Which excitation classes a density-matrix bound needs: sulfur difluoride (SF₂) with F1–S–F2 at 165°, (14e, 9o)

The model geometry is C2v, with these bond lengths in Å: each S–F 1.61. Angle: F1–S–F2 99°. From there the angle F1–S–F2 is set to 165°. H is the Coulomb Hamiltonian of 14 electrons in the 9 natural orbitals of a ¹A₁ CASSCF/cc-pVDZ solution, with 10 inner orbitals (6 a₁, 1 b₁, 3 b₂) kept full. This finite model is defined by its integrals in double precision, and its lower bounds say nothing about the continuum.

Orbitals (C2v labels; main atomic weights):
1 (b₁): π(S–F); F 2p 86%, S 3p 14%
2 (a₂): nonbonding π; F 2p 100%
3 (b₁): π*(S–F); S 3p 86%, F 2p 14%
4 (b₂): σ(S–F); F 2p 80%, S 3p 18%
5 (a₁): in-plane π(S–F); F 2p 73%, S 3s 15%
6 (b₂): nonbonding; F 2p 92%
7 (a₁): σ*(S–F); F 2p 65%, S 3p 21%
8 (a₁): in-plane π*(S–F); S 3p 67%, F 2p 27%
9 (b₂): σ*(S–F); S 3p 63%, F 2p 21%

The determinant Φ with occupations |222222200⟩ lies at −596.2119 hartree. E is H's lowest singlet eigenvalue, in millihartree (mEh) from there, and −E will be called the correlation energy. If operators are sorted by whether each index is filled or empty in Φ, which classes tighten the lower bound?

Energy bounds are rounded outwards (lower ones down, upper ones up). The gaps and percentages that follow come from the printed numbers.

⟨H⟩ is linear in the one- and two-electron density matrices (the moments), so its minimum under conditions that every state obeys is a lower bound, here certified in interval arithmetic. The minimizing moments are called the optimum. With annihilators a, occupations n = a†a and their total N, ⟨B†B⟩ ≥ 0 for any linear combination B of monomials aa (D), a†a† (Q) or a†a (G). For aaa (T1) or a†aa (T2), the three-electron terms cancel in ⟨B†B + BB†⟩ ≥ 0. The moments are spin-invariant, and obey the sum rules ⟨X(N − 14)⟩ = ⟨XS_z⟩ = 0 for X = 1 or a†a.

Full CI (151 ¹A₁ functions) gives a state Ψ with the leading weights |222222200⟩ 0.944, |222221111⟩ 0.014, |222220220⟩ 0.0080, |222222020⟩ 0.0070, |222211211⟩ 0.0051, |222122111⟩ 0.0042 and occupations 2.000, 2.000, 1.994, 1.991, 1.984, 1.960, 1.956, 0.072, 0.043. Ψ proves E ≤ −79.0570 and is numerically exact, so a lower bound's gap to that is its own slack. DQG gives E ≥ −82.09 in 0.3 s, a gap of 3.033 mEh, or 3.8% of the correlation energy.

Write o for an annihilator on the filled orbitals 1, 2, 3, 4, 5, 6 and 7, and v for one on the empty 8 and 9. The column Φ has ⟨B†B⟩, or ⟨B†B + BB†⟩, in Φ for a monomial B on distinct spin orbitals. Moments are uncertified. Barring one class of monomials from the B of DQG gives:
class | monomials | Φ | E ≥ without it | factor on the gap
oo (D) | C(14,2) = 91 | 1 | −82.40 | ×1.10
ov (D) | 14×4 = 56 | 0 | −82.10 | ×1.00
vv (D) | C(4,2) = 6 | 0 | −82.40 | ×1.10
o†o† (Q) | C(14,2) = 91 | 0 | −111.6 | ×10.7
o†v† (Q) | 14×4 = 56 | 0 | −93.32 | ×4.70
v†v† (Q) | C(4,2) = 6 | 1 | −100.5 | ×7.07
o†o (G) | 14×14 = 196 | 0 | −103.5 | ×8.06
o†v (G) | 14×4 = 56 | 0 | −190.7 | ×36.8
v†o (G) | 4×14 = 56 | 1 | −166.3 | ×28.8
v†v (G) | 4×4 = 16 | 0 | −86.99 | ×2.62

Without o†o†, the optimum violates Q, for example on orbitals 3 [π*(S–F)] and 8 [in-plane π*(S–F)]. Take B₁ = a†₈↑a†₈↓ and B₂ = a†₃↑a†₃↓.
rounded mean of | Ψ | optimum
B₁†B₁ = (1−n₈↑)(1−n₈↓) = 1 − n₈↑ − n₈↓ + n₈↑n₈↓ | 0.952 | 0.858
B₂†B₂ = (1−n₃↑)(1−n₃↓) = 1 − n₃↑ − n₃↓ + n₃↑n₃↓ | 0.003 | 0.004
B₁†B₂ = a₈↓a₈↑a†₃↑a†₃↓ = a†₃↑a†₃↓a₈↓a₈↑ | −0.050 | −0.175
In the last column the cross term's size exceeds the Cauchy–Schwarz limit √(0.858×0.004) = 0.059. For B = B₁ + 4B₂, ⟨B†B⟩ = 0.858 + 16×0.004 − 8×0.175 = −0.478, against 0.600 in Ψ.

Without o†v, the optimum violates G, for example on orbitals 6 [nonbonding], 7 [σ*(S–F)], 8 [in-plane π*(S–F)] and 9 [σ*(S–F)]. Take B₁ = a†₈↓a₆↓, B₂ = a†₆↑a₈↑ and B₃ = a†₇↑a₉↑.
rounded mean of | Ψ | optimum
B₁†B₁ = n₆↓(1−n₈↓) = n₆↓ − n₆↓n₈↓ | 0.961 | 0.884
B₂†B₂ = (1−n₆↑)n₈↑ = n₈↑ − n₆↑n₈↑ | 0.018 | 0.068
B₃†B₃ = (1−n₇↑)n₉↑ = n₉↑ − n₇↑n₉↑ | 0.012 | 0.048
B₁†B₂ = a†₆↓a₈↓a†₆↑a₈↑ = a†₆↑a†₆↓a₈↓a₈↑ | −0.087 | −0.213
B₁†B₃ = a†₆↓a₈↓a†₇↑a₉↑ = a†₆↓a†₇↑a₉↑a₈↓ | 0.066 | 0.195
B₂†B₃ = a†₈↑a₆↑a†₇↑a₉↑ = −a†₇↑a†₈↑a₉↑a₆↑ | −0.011 | −0.002
For B = B₁ + 2B₂ − 2B₃, the last column gives ⟨B†B⟩ = 0.884 + 4×0.068 + 4×0.048 − 4×0.213 − 4×0.195 + 8×0.002 = −0.268, against 0.557 in Ψ.

Now add one three-index class to DQG. An eigenvalue is the least value of a condition's mean square over B with coefficients of norm 1, here at the DQG optimum (– if above −10⁻⁵).
class | monomials | Φ | eigenvalue | E ≥ | gap closed
ooo (T1) | C(14,3) = 364 | 1 | – | −82.09 | 0%
oov (T1) | C(14,2)×4 = 364 | 0 | – | −82.09 | 0%
ovv (T1) | 14×C(4,2) = 84 | 0 | – | −82.09 | 0%
vvv (T1) | C(4,3) = 4 | 1 | – | −82.09 | 0%
o†oo (T2) | 14×C(14,2) = 1274 | 0 | −0.00030 | −82.06 | 1.0%
o†ov (T2) | 14×14×4 = 784 | 0 | −0.0017 | −81.59 | 16%
o†vv (T2) | 14×C(4,2) = 84 | 1 | – | −82.09 | 0%
v†oo (T2) | 4×C(14,2) = 364 | 1 | – | −82.09 | 0%
v†ov (T2) | 4×14×4 = 224 | 0 | – | −82.09 | 0%
v†vv (T2) | 4×C(4,2) = 24 | 0 | – | −82.09 | 0%

Within o†ov, the DQG optimum violates T2, for example on orbitals 3 [π*(S–F)], 5 [in-plane π(S–F)] and 7, 9 [σ*(S–F)]. Take B₁ = a†₃↑a₉↑a₇↑, B₂ = a†₅↓a₉↑a₃↓ and B₃ = a†₃↑a₉↑a₅↑ (braces are anticommutators).
rounded mean of | Ψ | DQG
{B₁†, B₁} = (1−n₃↑)n₇↑n₉↑ + n₃↑(1−n₇↑)(1−n₉↑) = n₃↑ − n₃↑n₇↑ − n₃↑n₉↑ + n₇↑n₉↑ | 0.0102 | 0.0114
{B₂†, B₂} = n₃↓(1−n₅↓)n₉↑ + (1−n₃↓)n₅↓(1−n₉↑) | 0.0047 | 0.0066
{B₃†, B₃} = (1−n₃↑)n₅↑n₉↑ + n₃↑(1−n₅↑)(1−n₉↑) | 0.0039 | 0.0038
{B₁†, B₂} = −[n₉↑ + (1−n₉↑)]a†₅↓a†₇↑a₃↓a₃↑ = −a†₅↓a†₇↑a₃↓a₃↑ | 0.0010 | 0.0007
{B₁†, B₃} = [(1−n₃↑)n₉↑ − n₃↑(1−n₉↑)]a†₇↑a₅↑ = −(n₃↑ − n₉↑)a†₇↑a₅↑ | 0.0047 | 0.0063
{B₂†, B₃} = [n₉↑ + (1−n₉↑)]a†₃↑a†₃↓a₅↓a₅↑ = a†₃↑a†₃↓a₅↓a₅↑ | 0.0026 | 0.0037
For B = B₁ + B₂ − 2B₃, the last column gives ⟨B†B + BB†⟩ = 0.0114 + 0.0066 + 4×0.0038 + 2×0.0007 − 4×0.0063 − 4×0.0037 = −0.0054, against 0.0033 in Ψ. Alone, this 3×3 block gives E ≥ −81.99, closing 3.3% of the gap.

Two classes in the same B also bring their cross terms. The best six of the 21 pairs within T1 or T2:
pair | their separate shares | E ≥ | gap closed
o†oo with o†ov | 1.0% and 16% | −81.11 | 32%
o†ov with v†oo | 16% and 0% | −81.23 | 28%
o†ov with v†ov | 16% and 0% | −81.36 | 24%
o†oo with v†ov | 1.0% and 0% | −81.48 | 20%
o†ov with v†vv | 16% and 0% | −81.51 | 19%
o†ov with o†vv | 16% and 0% | −81.59 | 16%

Across o†oo and o†ov, the DQG optimum violates T2, for example on orbitals 3 [π*(S–F)], 6 [nonbonding] and 9 [σ*(S–F)]. Take B₁ = a†₃↓a₆↑a₃↑ and B₂ = a†₃↓a₉↑a₃↑.
rounded mean of | Ψ | DQG
{B₁†, B₁} = n₃↑(1−n₃↓)n₆↑ + (1−n₃↑)n₃↓(1−n₆↑) = n₃↓ − n₃↑n₃↓ + n₃↑n₆↑ − n₃↓n₆↑ | 0.000034 | 0.000022
{B₂†, B₂} = n₃↑(1−n₃↓)n₉↑ + (1−n₃↑)n₃↓(1−n₉↑) | 0.000027 | 0.000000
{B₁†, B₂} = [n₃↑(1−n₃↓) − (1−n₃↑)n₃↓]a†₆↑a₉↑ = (n₃↑ − n₃↓)a†₆↑a₉↑ | 0.000000 | 0.000045
In the last column B₂ has a mean square of about zero, which by Cauchy–Schwarz leaves no room for such a cross term. For B = B₁ − B₂, ⟨B†B + BB†⟩ = 0.000022 + 0.000000 − 2×0.000045 = −0.000068, against 0.000061 in Ψ. Alone, this 2×2 block gains next to nothing.

Across o†ov and v†oo, the DQG optimum violates T2, for example on orbitals 5 [in-plane π(S–F)], 6 [nonbonding], 7 [σ*(S–F)], 8 [in-plane π*(S–F)] and 9 [σ*(S–F)]. Take B₁ = a†₈↓a₆↑a₅↑, B₂ = a†₅↓a₉↑a₇↑ and B₃ = a†₅↓a₉↑a₅↑, with {B₁†, B₂} = 0.
rounded mean of | Ψ | DQG
{B₁†, B₁} = n₅↑n₆↑(1−n₈↓) + (1−n₅↑)(1−n₆↑)n₈↓ = n₈↓ + n₅↑n₆↑ − n₅↑n₈↓ − n₆↑n₈↓ | 0.95316 | 0.94973
{B₂†, B₂} = (1−n₅↓)n₇↑n₉↑ + n₅↓(1−n₇↑)(1−n₉↑) | 0.01044 | 0.01305
{B₃†, B₃} = n₅↑(1−n₅↓)n₉↑ + (1−n₅↑)n₅↓(1−n₉↑) | 0.00300 | 0.00267
{B₁†, B₃} = −[n₅↑ + (1−n₅↑)]a†₅↓a†₆↑a₉↑a₈↓ = −a†₅↓a†₆↑a₉↑a₈↓ | −0.01886 | −0.02038
{B₂†, B₃} = [(1−n₅↓)n₉↑ − n₅↓(1−n₉↑)]a†₇↑a₅↑ = −(n₅↓ − n₉↑)a†₇↑a₅↑ | 0.00407 | 0.00571
For B = B₁ − 14B₂ + 32B₃, the last column gives ⟨B†B + BB†⟩ = 0.94973 + 196×0.01305 + 1024×0.00267 − 64×0.02038 − 896×0.00571 = −0.17887, against 1.21764 in Ψ. Alone, this 3×3 block gains next to nothing.

From the best pair, classes are added according to the eigenvalue that they expose at the last optimum.
added | eigenvalue | spin-adapted operators | E ≥ | gap over −E | DQG gap closed | seconds
o†oo, o†ov | −0.0020 | 784 | −81.11 | 2.6% | 32% | 3.6
v†oo | −0.0010 | 924 | −80.380 | 1.7% | 56% | 3.9
v†vv | −0.00068 | 934 | −79.898 | 1.1% | 72% | 4.8
v†ov | −0.00052 | 1018 | −79.421 | 0.46% | 88% | 5.4
o†vv | −0.00016 | 1053 | −79.1537 | 0.12% | 97% | 5.0
ooo, oov, ovv, vvv | not calculated | 1377 | −79.1537 | 0.12% | 97% | 5.5

With 57% of the operators, o†oo and o†ov bring 33% of what all of T1 and T2 bring.